Heat-bath dynamics of sequences of 4 letters with forbidden neighbours

Each site of an infinite chain holds one of a, b, c, d. There may be no string bb, cc, cd, da, dc or dd. All allowed configurations have equal weight. At rate 1 each site is redrawn given all the others. Bound the generator's gap Δ in equilibrium.

All bounds are rounded outwards (lower ones down, upper ones up). The percentage width comes from the printed bounds, as does the percentage after “at least”, which is rounded down.

Minus the generator is H = Σhᵢ, with projectors hᵢ = 1 − (conditional average over site i). In each context, with a dot for that site, the odds of a:b:c:d are
1:1:1:0 in a·a
1:0:1:1 in a·b b·b
1:1:0:0 in a·c a·d c·a c·c c·d
1:0:1:0 in b·a
Elsewhere its value is forced.
The moves connect all fillings of 3 or more sites, so only constants are invariant.

On 2 free sites (in parentheses) between fixed ones, the slowest blocks of H are
a(aa,ab,ac,ba,bc,ca,cb,db)a: [[8,−2,−2,−2,0,−2,0,0], [−2,8,−2,0,0,0,−2,−2], [−2,−2,7,0,−3,0,0,0], [−2,0,0,7,−3,−2,0,0], [0,0,−3,−3,6,0,0,0], [−2,0,0,−2,0,7,−3,0], [0,−2,0,0,0,−3,7,−2], [0,−2,0,0,0,0,−2,4]]/6, characteristic polynomial x(x − 1)(x − 2)²(36x⁴ − 144x³ + 199x² − 110x + 20), eigenvalues 0, 0.365, 0.738, 1, 1.26, …
a(aa,ab,ba,ca,cb,db)c (and 1 more with this spectrum): [[7,−3,−2,−2,0,0], [−3,7,0,0,−2,−2], [−2,0,4,−2,0,0], [−2,0,−2,7,−3,0], [0,−2,0,−3,7,−2], [0,−2,0,0,−2,4]]/6, characteristic polynomial x(x − 1)²(x − 2)(3x² − 6x + 2), eigenvalues 0, (3 − √3)/3, 1 (×2), (3 + √3)/3, 2
b(aa,ac,ad,ca)b: [[7,−2,−2,−3], [−2,4,−2,0], [−2,−2,4,0], [−3,0,0,3]]/6, characteristic polynomial x(x − 1)(3x² − 6x + 2), eigenvalues 0, (3 − √3)/3, 1, (3 + √3)/3

A short certificate, checked exactly, is M = 0.53{h₁,h₂} + 0.47{h₂,h₃} + {h₁,h₃} + ΣᵢΣ_P aᵢ(P) Pᵢ ≥ 0, where h = ΣP, with one projector P for each context:
context | a₁, a₂, a₃ | 1 − Σa
a·a | 0.25, 0.45, 0.26 | 0.04
a·b | 0.4, 0.42, 0.14 | 0.04
a·c | 0.1, 0.58, 0.28 | 0.04
a·d | 0.3, 0.6, 0.06 | 0.04
b·a | 0.25, 0.65, 0.06 | 0.04
b·b | 0.3, 0.55, 0.11 | 0.04
c·a | 0.21, 0.5, 0.25 | 0.04
c·c | 0, 0.68, 0.28 | 0.04
c·d | −0.1, −0.2, 1.26 | 0.04
The anticommutators have total weight 1 at each distance up to 2, as in H², and farther terms commute and have products ≥ 0. So the translates of M add up to at most H² − 0.04H, and Δ ≥ 0.04.

The transfer matrix on a, b, c, d is [[1,1,1,1], [1,0,1,1], [1,1,0,0], [0,1,0,0]]. From x(x³ − x² − 4x − 1) = 0 its top eigenvalue is 2.651, with left vector (1, 0.9250, 0.7261, 0.7261) and right (1, 0.7261, 0.6511, 0.2739). Unrounded, these give P(aa) = 0.16097, P(ab) = 0.11688, P(ac) = 0.10481, P(ad) = 0.04409, P(ba) = 0.14890, P(bc) = 0.09695, P(bd) = 0.04078, P(ca) = 0.11688, P(cb) = 0.08487, P(db) = 0.08487.

Upper bounds. A test function Σₓe^(ikx)uₓ gives Δ ≤ f/S, its Dirichlet form over its variance, per site. Below, [w] is 1 where the string w occurs and 0 elsewhere. For u = [b] − [d] at k = π, f sums probability × rate × |change|² over one direction of each move that contributes: (d→a) 0.0849 × 1/3 × 1; (d→c) 0.0849 × 1/3 × 1; a(b→a)a 0.0607 × 1/3 × 1; a(b→a)c 0.0395 × 1/2 × 1; a(b→a)d 0.0166 × 1/2 × 1; a(c→b)a 0.0607 × 1/3 × 1; c(b→a) 0.0849 × 1/2 × 1. S is the Fourier sum of the covariances at all distances, and both come from unrounded values. The best few distinct bounds from each length of string, with k the best multiple of π/2 or π/3 for each u:
u | mean | covariance at distance 0, 1, … | k | S | f | Δ ≤
[b] | 0.287 | 0.204, −0.0822, 0.0402 | π | 0.535 | 0.111 | 0.208
[c] | 0.202 | 0.161, −0.0407, 0.0167 | π | 0.310 | 0.125 | 0.404
[b] − [c] | 0.0849 | 0.481, −0.189, 0.104 | π | 1.295 | 0.2766 | 0.214
[b] − [d] | 0.202 | 0.331, −0.166, 0.0783 | π | 0.986 | 0.168 | 0.171
[bc] | 0.0969 | 0.0875, −0.00940, 0.00440 | π | 0.1335 | 0.08939 | 0.670
[db] | 0.0849 | 0.0777, −0.00720, 0.00487 | π | 0.1129 | 0.05658 | 0.502
Optimizing u on 2, 3, 4, 5 sites (6, 17, 44, 118 parameters, 0.1 s) gives Δ ≤ 0.1390, 0.1324, 0.13183, 0.13176 at k = π.

Lower bounds. Let εₘ be the least nonzero level of m consecutive terms with the worst fixed boundary. Terms more than 1 apart commute, so their products are ≥ 0, and ‖h‖ ≤ 1. Squaring the block and adding its translates, as Knabe did, then gives Δ ≥ (mεₘ − 1)/(m − 1). Gosset and Mozgunov's weights j(m + 1 − j) on the terms give (28/27)(ε₆ − 3/28) at m = 6. More flexibly, a semidefinite program makes Σᵢⱼhᵢhⱼ/(m − |i − j|) − γΣhᵢ/m + Y⊗1 − 1⊗Y ≥ 0 on the block, where Y acts on the excited states of m − 1 terms, within each class of strings that they connect. Over all translates Y cancels and only distant products are missing, so H² ≥ γH and Δ ≥ γ.
m | largest matrix | εₘ ≥ | that boundary | Knabe | Gosset–Mozgunov | unknowns in Y | γ | seconds
2 | 8 | 0.3648 | a…a | none | none | 15 | fails (≈ −0.15) | 0.04
3 | 21 | 0.2498 | a…a | none | none | 155 | 0.100 | 0.2
4 | 56 | 0.2097 | a…a | none | 0.0115 | 1222 | 0.1271 | 1
5 | 148 | 0.1872 | a…a | none | 0.0485 | 8975 | 0.13096 | 127
6 | 393 | 0.1739 | a…a | 0.00868 | 0.0692 | – | not run | 0.3

What mattered at m = 4. Each version of that inequality is limited by a worst block state (uncertified), whose products at distance 0, 1, … add up to about the best γ, in units of its energy. With Y = 0 it has 16, 36, 34, 14% of its energy on successive terms, whereas Y forces equal shares.
version | % of its energy in the leading contexts | products by distance | γ
Y = 0 | a·a: 45, a·b: 17, c·a: 11, a·c: 9, the rest: 18 | 1.000, −1.073, 0.035, 0.002 | none
no products beyond distance 1 | a·a: 45, a·b: 18, c·a: 11, a·c: 8, the rest: 18 | 1.0000, −0.9756 | 0.0243
full | a·a: 43, a·b: 16, c·a: 11, b·b: 8, the rest: 22 | 1.000, −0.901, 0.026, 0.002 | 0.1271

So 0.13096 ≤ Δ ≤ 0.13176, a width of 0.61% of the upper bound. The level ε₆ exceeds Δ by at least 31%.